Casimir inequalities for a spin-1 Heisenberg strip with three sites, one square and one pendant spin per cell

Each cell n ∈ ℤ has spins aₙ, bₙ and cₙ of length 1 (ħ = 1), and

H = Σₙ [aₙ·bₙ + aₙ·bₙ₊₁ + bₙ·aₙ₊₁ + bₙ·cₙ].

Bound the ground-state energy per cell, e, in exact rationals by adding angular momenta.

Bounds and percentage ranges are rounded outwards (lower ends down, upper ends up), but a fraction's decimal after ≈ is rounded to the nearest. The gap and percentages come from the printed bounds.

Averaged over n, let x = ⟨aₙ·bₙ⟩, y = ⟨aₙ·bₙ₊₁ + bₙ·aₙ₊₁⟩/2 and z = ⟨bₙ·cₙ⟩, so that e = x + 2y + z. A block here is two groups of spins, with one coupling inside each and one between them. The pairs in a group of total length A add up to [A(A + 1) − Σs(s + 1)]/2, and groups of lengths A ≥ B have a scalar product in [−B(A + 1), AB]. A block's lowest level, averaged over its images under the lattice's symmetries, is a linear inequality on the means, and a linear program combines these.

Single bonds give x ≥ −2, y ≥ −2 and z ≥ −2, so e ≥ −2 − 4 − 2 = −8.

Blocks of three spins:
- b₁·(a₁ + c₁) ≥ −1×(2 + 1), so x + z ≥ −3 (the last optimum had −4).
- b₂·(a₁ + a₃) ≥ −1×(2 + 1), so y ≥ −3/2 (was −2).
Then e = (x + z) + 2y ≥ −3 − 3 = −6. An optimal point is x = −3/2, y = −3/2, z = −3/2.

Blocks of four spins:
- b₂·(a₁ + a₂ + a₃) ≥ −1×(3 + 1), so x + 2y ≥ −4 (was −9/2).
- b₁·(a₁ + c₁ + a₂) ≥ −1×(3 + 1), so x + y + z ≥ −4 (was −9/2).
- b₂·(a₁ + c₂ + a₃) ≥ −1×(3 + 1), so 2y + z ≥ −4 (was −9/2).
Then e = (1/3)(x + 2y) + (2/3)(x + y + z) + (1/3)(2y + z) ≥ −4/3 − 8/3 − 4/3 = −16/3 ≈ −5.3333. An optimal point is x = −4/3, y = −4/3, z = −4/3.

Blocks of five spins:
- b₂·(a₁ + a₂ + c₂ + a₃) ≥ −1×(4 + 1), so x + 2y + z ≥ −5 (was −16/3).
Then e = (x + 2y + z) ≥ −5. An optimal point is x = −1, y = −1, z = −2. Such blocks of six gain nothing in x, y and z alone.

All two-group blocks of up to six among nine consecutive spins (ordered a₁, b₁, c₁, a₂, …), with 18 unknowns, stay at −5.

From above, take products of blocks in which two groups at full length are coupled to their least total spin. The projection theorem gives the moments, and a bond between blocks has their product. Periods of 1, 2 and 3 cells were searched.
- Single spins, repeated every cell: point a₁, c₁ up and b₁ down. Then x = −1, y = −1 and z = −1, so e ≤ −4.
- Pairs: nothing lower was found.
- Up to five spins, repeated every three cells: couple a₂ + a₃ + c₃ + a₄ (spin 4) with b₃ to total spin 3, pointing up, so that, for example, ⟨a₂·b₃⟩ = −5/4, ⟨aᶻ₂⟩ = 15/16 and ⟨bᶻ₃⟩ = −3/4; point c₁, c₂ up and b₁, b₂ down. Then x = (−2×15/16 − 5/4)/3 = −25/24, y = (−4×15/16 − 2×5/4)/6 = −25/24 and z = (−2×1 − 5/4)/3 = −13/12, so e ≤ −101/24 ≈ −4.2083.

Numerically, locally translation-invariant density matrices on 7 spins certify e ≥ −4.964 (0.6 s for the best cluster tried), and a matrix-product state of bond dimension 32 certifies e ≤ −4.828 (1 s). The gap between the rational bounds −5 and −101/24 is 0.792, about 16% of |e| ≈ 4.828. By the numerical bounds, the rational lower bound's own error is 4 to 22% of that gap.

The matrix-product state has x = −1.190, y = −1.154 and z = −1.330 (uncertified).

With coupling J on the z bonds, e = x + 2y + Jz. The inequalities above give:

J | optimal x, y, z | e ≥
0 to 1 | −2, −1, −1 | −4 − J
1 to 4 | −1, −1, −2 | −3 − 2J